Order of two Bloch levels at M in a hexagonal lattice with space group P6₃/mmc

A particle in the infinite continuum has H = −∇² + V, with

V = 0.4 C₁ − 0.6 C₂ − 0.6 C₃
C₁ = cos x + cos y + cos(x − y)
C₂ = [sin x − sin y − sin(x − y)] sin z
C₃ = [cos x + cos y + cos(x − y)] cos 2z

The coordinates are the phases bᵢ·r of the cell's reciprocal basis, so ∇² = ∂x² + ∂x∂y + ∂y² + 0.5∂z², with energies in units of ħ²b₁²/2m. Reciprocal vectors G = (h, j, l) have integer entries, and |G|² = h² + hj + j² + 0.5l².

At Bloch vector k = (1/2, 0, 0), sector A is even under (x, y, z) → (x, y, −z + π), and odd under (−x, −x + y, z + π) and (−x, −y, −z). Sector B is even under (−x, −x + y, z + π), (−x, −x + y, −z) and (x, x − y, z). Bound their lowest levels, E_A and E_B, and Δ = E_B − E_A.

Bounds are rounded outwards (lower ones down, upper ones up). Percentages, and bounds on Δ for this V, come from the printed numbers.

Term by term V ≥ −(0.4×3 + 0.6×3 + 0.6×3) = −4.8, and subdividing the cell proves V ≥ v = −3.06.

Sector A has symmetrized waves of kinetic energy 0.25, 0.75, 1.25, …, of which 16 are needed.

function | kinetic energy t | mean square
f₁ = sin(x/2) | 0.25 | 1/2
f₂ = cos(x/2) sin z | 0.75 | 1/4
f₃ = cos(x/2 − y) sin z | 1.25 | 1/4
f₄ = sin(3x/2 − y) + sin(x/2 + y) | 1.75 | 1
f₅ = sin(3x/2) | 2.25 | 1/2
f₆ = cos(3x/2 − y) sin z + cos(x/2 + y) sin z | 2.25 | 1/2
f₇ = sin(x/2) cos 2z | 2.25 | 1/4
f₈ = cos(3x/2) sin z | 2.75 | 1/4
f₉ = sin(3x/2 − 2y) − sin(x/2 − 2y) | 3.25 | 1
f₁₀ = sin(3x/2 − y) cos 2z + sin(x/2 + y) cos 2z | 3.75 | 1/2
f₁₁ = cos(3x/2 − 2y) sin z + cos(x/2 − 2y) sin z | 3.75 | 1/2
f₁₂ = sin(3x/2) cos 2z | 4.25 | 1/4
f₁₃ = cos(x/2) sin 3z | 4.75 | 1/4
f₁₄ = sin(3x/2 − 2y) cos 2z − sin(x/2 − 2y) cos 2z | 5.25 | 1/2
f₁₅ = cos(3x/2 − y) sin 3z + cos(x/2 + y) sin 3z | 6.25 | 1/2
f₁₆ = cos(3x/2 − 2y) sin 3z + cos(x/2 − 2y) sin 3z | 7.75 | 1/2

C₁f₁ = −(1/2) f₁ + (1/2) f₄ + (1/2) f₅
C₂f₁ = (1/2) f₂ − f₃ + (1/2) f₆ − (1/2) f₈
C₃f₁ = −(1/2) f₇ + (1/2) f₁₀ + (1/2) f₁₂
Vf₁ = −0.2 f₁ − 0.3 f₂ + 0.6 f₃ + 0.2 f₄ + 0.2 f₅ − 0.3 f₆ + 0.3 f₇ + 0.3 f₈ − 0.3 f₁₀ − 0.3 f₁₂
C₁f₃ = f₂ + (1/2) f₆ + (1/2) f₁₁
C₂f₃ = −(1/2) f₁ + (1/4) f₄ + (1/2) f₇ − (1/4) f₉ − (1/4) f₁₀ + (1/4) f₁₄
C₃f₃ = −(1/2) f₂ − (1/4) f₆ − (1/4) f₁₁ + (1/2) f₁₃ + (1/4) f₁₅ + (1/4) f₁₆
Vf₃ = 0.3 f₁ + 0.7 f₂ − 0.15 f₄ + 0.35 f₆ − 0.3 f₇ + 0.15 f₉ + 0.15 f₁₀ + 0.35 f₁₁ − 0.3 f₁₃ − 0.15 f₁₄ − 0.15 f₁₅ − 0.15 f₁₆

So f₁ has energy θ = 0.25 − 0.2 = 0.05, and squared couplings (after normalization) w₂ = 0.3²/2 = 0.045, w₃ = 0.6²/2 = 0.18, w₄ = 0.2²×2 = 0.08, w₅ = 0.2² = 0.04, w₆ = 0.3² = 0.09, w₇ = 0.3²/2 = 0.045, w₈ = 0.3²/2 = 0.045, w₁₀ = 0.3² = 0.09 and w₁₂ = 0.3²/2 = 0.045. Orthogonal to f₁ and f₃, H ≥ t + v ≥ 0.75 − 3.06 = −2.31. So E = −2.52 is a lower bound if the Schur complement of H − E on f₁ and f₃ is nonnegative. Each other function lowers that by at most the product of its couplings over t + v − E, which leaves 1/2 × [[a, b], [b, c]], with
a = 2.57 − 0.045/0.21 − 0.08/1.21 − 0.175/1.71 − 0.045/2.21 − 0.09/3.21 − 0.045/3.71 ≥ 2.126
c = 1.885 − 0.245/0.21 − 0.045/1.21 − 0.1675/1.71 − 0.045/2.71 − 0.145/3.21 − 0.045/4.21 − 0.0225/4.71 − 0.0225/5.71 − 0.0225/7.21 ≥ 0.498
|b| = |0.3 + 0.105/0.21 + 0.06/1.21 + 0.15/1.71 + 0.045/3.21| ≤ 0.952
As a > 0 and ac ≥ b², E_A ≥ −2.52. From above, f₁ + u f₃ has energy (0.05 + 0.6 u + 0.625 u²)/(1 + 0.5 u²), and u = −0.45 gives E_A ≤ −0.08.

Sector B starts at t = 0.25, 0.75, 0.75, …, of which 14 are needed.

function | t | mean square
g₁ = cos(x/2) | 0.25 | 1/2
g₂ = sin(x/2) sin z | 0.75 | 1/4
g₃ = cos(x/2 − y) | 0.75 | 1/2
g₄ = cos(3x/2 − y) + cos(x/2 + y) | 1.75 | 1
g₅ = cos(3x/2) | 2.25 | 1/2
g₆ = sin(3x/2 − y) sin z + sin(x/2 + y) sin z | 2.25 | 1/2
g₇ = cos(x/2) cos 2z | 2.25 | 1/4
g₈ = sin(3x/2) sin z | 2.75 | 1/4
g₉ = cos(x/2 − y) cos 2z | 2.75 | 1/4
g₁₀ = cos(3x/2 − 2y) + cos(x/2 − 2y) | 3.25 | 1
g₁₁ = cos(3x/2 − y) cos 2z + cos(x/2 + y) cos 2z | 3.75 | 1/2
g₁₂ = sin(3x/2 − 2y) sin z − sin(x/2 − 2y) sin z | 3.75 | 1/2
g₁₃ = cos(3x/2) cos 2z | 4.25 | 1/4
g₁₄ = cos(3x/2 − 2y) cos 2z + cos(x/2 − 2y) cos 2z | 5.25 | 1/2

C₁g₁ = (1/2) g₁ + g₃ + (1/2) g₄ + (1/2) g₅
C₂g₁ = (1/2) g₂ − (1/2) g₆ + (1/2) g₈
C₃g₁ = (1/2) g₇ + g₉ + (1/2) g₁₁ + (1/2) g₁₃
Vg₁ = 0.2 g₁ − 0.3 g₂ + 0.4 g₃ + 0.2 g₄ + 0.2 g₅ + 0.3 g₆ − 0.3 g₇ − 0.3 g₈ − 0.6 g₉ − 0.3 g₁₁ − 0.3 g₁₃
C₁g₃ = g₁ + (1/2) g₄ + (1/2) g₁₀
C₂g₃ = −g₂ + (1/2) g₆ − (1/2) g₁₂
C₃g₃ = g₇ + (1/2) g₁₁ + (1/2) g₁₄
Vg₃ = 0.4 g₁ + 0.6 g₂ + 0.2 g₄ − 0.3 g₆ − 0.6 g₇ + 0.2 g₁₀ − 0.3 g₁₁ + 0.3 g₁₂ − 0.3 g₁₄

Here θ = 0.25 + 0.2 = 0.45, and w₂ = 0.3²/2 = 0.045, w₃ = 0.4² = 0.16, w₄ = 0.2²×2 = 0.08, w₅ = 0.2² = 0.04, w₆ = 0.3² = 0.09, w₇ = 0.3²/2 = 0.045, w₈ = 0.3²/2 = 0.045, w₉ = 0.6²/2 = 0.18, w₁₁ = 0.3² = 0.09 and w₁₃ = 0.3²/2 = 0.045. Keeping g₁ and g₃, with E = −2.41 below 0.75 − 3.06:
a = 2.86 − 0.045/0.1 − 0.08/1.1 − 0.175/1.6 − 0.225/2.1 − 0.09/3.1 − 0.045/3.6 ≥ 2.079
c = 3.16 − 0.18/0.1 − 0.08/1.1 − 0.27/1.6 − 0.08/2.6 − 0.18/3.1 − 0.09/4.6 ≥ 1.01
|b| = |0.4 + 0.09/0.1 − 0.08/1.1 − 0.09/3.1| ≤ 1.199
As a > 0 and ac ≥ b², E_B ≥ −2.41. From above, g₁ + u g₃ has energy (0.45 + 0.8 u + 0.75 u²)/(1 + u²), and u = −0.69 gives E_B ≤ 0.18.

So far −2.33 ≤ Δ ≤ 2.7, which leaves the order open. Now let P project on a sector's n functions of least kinetic energy, listed above or not. Ritz's upper bound ignores the rest. Schur's lower bound keeps the couplings to them, but lowers V to −3.06 among them. Aronszajn's lowers W = V + 3.06 ≥ 0 to WP(PWP)⁻¹PW, and also bounds the second level, which Temple's inequality needs.

sector | n | Ritz (upper) | Schur | Aronszajn | Temple | (upper − best lower)/splitting | time
A | 1 | 0.05 | −2.34 | −2.32 | no bound | 7728% | 6 ms
A | 3 | −0.23 | −1.59 | −1.42 | no bound | 3880% | 5 ms
A | 7 | −0.45 | −1.01 | −0.87 | −2.14 | 1370% | 6 ms
A | 18 | −0.618 | −0.647 | −0.644 | −0.727 | 85% | 6 ms
A | 40 | −0.63600 | −0.63671 | −0.63667 | −0.64197 | 2.2% | 9 ms
A | 91 | −0.6365579 | −0.6365611 | −0.6365610 | −0.6366084 | 0.010% | 21 ms
A | 207 | −0.63656065 | −0.63656067 | −0.63656067 | −0.63656069 | 6.5×10⁻⁵% | 93 ms
B | 1 | 0.45 | −2.40 | −2.33 | no bound | 9065% | 4 ms
B | 3 | −0.16 | −1.54 | −1.37 | no bound | 3946% | 5 ms
B | 7 | −0.40 | −1.01 | −0.87 | no bound | 1533% | 5 ms
B | 18 | −0.587 | −0.617 | −0.614 | −0.724 | 88% | 6 ms
B | 40 | −0.60514 | −0.60610 | −0.60605 | −0.61430 | 3.0% | 9 ms
B | 94 | −0.6058908 | −0.6058937 | −0.6058936 | −0.6059453 | 0.0091% | 22 ms
B | 208 | −0.60589327 | −0.60589328 | −0.60589329 | −0.60589331 | 3.3×10⁻⁵% | 84 ms

Hence 0.03066737 ≤ Δ ≤ 0.03066740, and A is lower. Among all the levels at this k (uncertified), E_A is band 1 and E_B is band 2.

First-order perturbation theory gives Δ = 0.4. Second order gives 0.05 − 0.045/0.5 − 0.18/1 − 0.08/1.5 − 0.175/2 − 0.045/2.5 − 0.09/3.5 − 0.045/4 ≈ −0.4158 for A, which is provably too high, by about 720% of |Δ|. For B it gives 0.45 − 0.205/0.5 − 0.08/1.5 − 0.175/2 − 0.225/2.5 − 0.09/3.5 − 0.045/4 ≈ −0.2278, which is provably too high, by about 1233% of |Δ|.

With λV in place of V, the two unrounded second-order sums predict Δ ≈ 0.4 λ − 0.212 λ².

λ | predicted | certified Δ
−1 | −0.612 | [−0.158, −0.157]
0.25 | 0.0868 | [0.0816, 0.0817]
0.5 | 0.147 | [0.0905, 0.0906]
1 | 0.188 | [0.0306, 0.0307]
2 | −0.0480 | [0.00307, 0.00308]
4 | −1.79 | [0.000082, 0.000083]